Cutting an acyclic C₁₂H₁₄ hydrocarbon into fragments: lower bounds in the Hubbard model

The molecule is C₁₂H₁₄, with the SMILES C=CC=CC(=CC=C)C(=C)C=C. Its 12 carbons, numbered in that order, have one π orbital each, and the 11 bonds are 1–2–…–8, 9–10, 11–12, 5–9 and 9–11. The Hamiltonian is H = −t Σ hᵢⱼ + U Σ nᵢ↑nᵢ↓, where hᵢⱼ = Σσ (c†ᵢσ cⱼσ + h.c.) hops along a bond. Here t = 1 and U = 8, so energies are in units of t.

We bound E₀, the lowest energy of this finite lattice model with 12 π electrons, using interacting pieces of at most six atoms.

Bounds are rounded outwards (lower ones down, upper ones up, after a tiny safety margin that can shift even round values). Gaps and percentages come from the printed numbers.

From above, the best determinant found, which breaks spin symmetry with |n↑ − n↓| up to 0.97, gives −2.703 and a Lanczos vector of spin 0 over 853,776 determinants gives E₀ ≤ −3.709, with a hopping energy of −7.03. For a lower bound, put xᵢ = nᵢ − 1 and qᵢ = xᵢ²/2. Since Σxᵢ = 0, the on-site terms equal 8Σqᵢ. If H is cut into pieces, E₀ is at least the sum of their lowest eigenvalues, each taken over all electron numbers N and spins S (Anderson's bound).

Start with the stars (an atom and its neighbours). A piece that lies inside a larger one is dropped. Each term is shared equally among those of the eight pieces that contain it. Like pieces share a row.

piece | how many | N, S | energy ≥
−h₁₂ − (1/2)h₂₃ + 8q₁ + 4q₂ + (8/3)q₃ | 3 | 3, 1/2 | −0.69941
−(1/2)(h₂₃ + h₃₄) + 4q₂ + (8/3)(q₃ + q₄) | 1 | 3, 1/2 | −0.45751
−(1/2)(h₃₄ + h₄₅) + (8/3)(q₃ + q₄) + 2q₅ | 1 | 3, 1/2 | −0.52816
−(1/2)(h₄₅ + h₅₆ + h₅₉) + (8/3)(q₄ + q₆ + q₉) + 2q₅ | 1 | 4, 1 | −0.72401
−(1/2)(h₅₆ + h₆₇) + 2q₅ + (8/3)q₆ + 4q₇ | 1 | 3, 1/2 | −0.48862
−(1/2)(h₅₉ + h₉,₁₁) − h₉,₁₀ + 2q₅ + (8/3)q₉ + 8q₁₀ + 4q₁₁ | 1 | 4, 1 | −0.89707

So E₀ ≥ −3×0.69941 − 0.45751 − 0.52816 − 0.72401 − 0.48862 − 0.89707 = −5.19360. The pieces' ground states disagree: ⟨h₅₆⟩ is 0.83 in {4, 5, 6, 9} but 1.10 in {5, 6, 7} (the trial state has 0.71), and ⟨q₅⟩ is 0.031 in {5, 9, 10, 11} but 0.102 in {4, 5, 6, 9} (the trial state has 0.047). Moving a little of a term to the piece where it contributes the higher energy raises the sum.

The next table tunes the shares, then adds a free-electron piece that spans the whole graph (its minimum is −Σ|one-electron levels|), and then lets overlapping pieces trade terms Sᵢ·Sⱼ, xᵢxⱼ and longer hops that cancel in the sum.

pieces | how many | atoms in each | equal | tuned | free piece | trades | gap/hopping energy | seconds
bonds | 11 | 2 | −8.850 | −8.558 | −8.289 | −8.289 | 65% | 2.1
stars | 8 | 3–4 | −5.194 | −4.159 | −4.159 | −4.095 | 5.5% | 4.2
connected triples | 12 | 3 | −5.581 | −4.619 | −4.619 | −4.535 | 12% | 5.0
connected sets of four | 15 | 4 | −5.550 | −4.029 | −4.029 | −3.934 | 3.2% | 20
bonds with all their neighbours | 7 | 4–6 | −4.993 | −3.905 | −3.905 | −3.859 | 2.1% | 16

For the bonds with all their neighbours, the three steps remove 85%, 0% and 4% of the equal shares' gap.

Here is a whole certificate on the bonds with all their neighbours, with the shares from the column “tuned” rounded. A piece's slack is its mean in the trial state less its bound.

piece | copies | N, S | energy ≥ | slack
−(h₁₂ + h₂₃) − 0.45h₃₄ + 8(q₁ + q₂) + 7.36q₃ − 0.26q₄ | 1 | 3, 1/2 or 5, 1/2 | −0.907 | 0.031
0.03(q₃ + q₄) | 1 | 2, 0 or 2, 1 | −0.001 | 0.003
−0.55h₃₄ − 0.97h₄₅ − 0.58h₅₆ − 0.41h₅₉ + 0.61q₃ + 8.21q₄ + 7.74q₅ + 1.24q₆ − 0.06q₉ | 1 | 4, 0 or 6, 0 | −0.860 | 0.118
0.04q₅ + 0.03q₆ | 1 | 2, 0 or 2, 1 | −0.001 | 0.004
−0.03(h₄₅ + h₅₆ + h₉,₁₁) − 0.07(h₅₉ + h₉,₁₀) + 0.02q₄ + 0.5q₅ + 0.05q₆ + 0.52q₉ + 0.62q₁₀ | 1 | 6, 0 | −0.076 | 0.008
−0.39h₅₆ − (h₆₇ + h₇₈) − 0.2q₅ + 6.68q₆ + 8(q₇ + q₈) | 1 | 3, 1/2 or 5, 1/2 | −0.883 | 0.036
−0.52h₅₉ − 0.93h₉,₁₀ − 0.97h₉,₁₁ − h₁₁,₁₂ − 0.08q₅ + 7.54q₉ + 7.38q₁₀ + 8(q₁₁ + q₁₂) | 1 | 5, 1/2 | −1.194 | 0.013

So E₀ ≥ −0.907 − 0.001 − 0.860 − 0.001 − 0.076 − 0.883 − 1.194 = −3.922. The slacks add up to 0.213, which is this certificate's gap, and 55% of that lies in the piece on {3, 4, 5, 6, 9}. The best entry in the table of all the cuts gives −3.859 ≤ E₀ ≤ −3.709.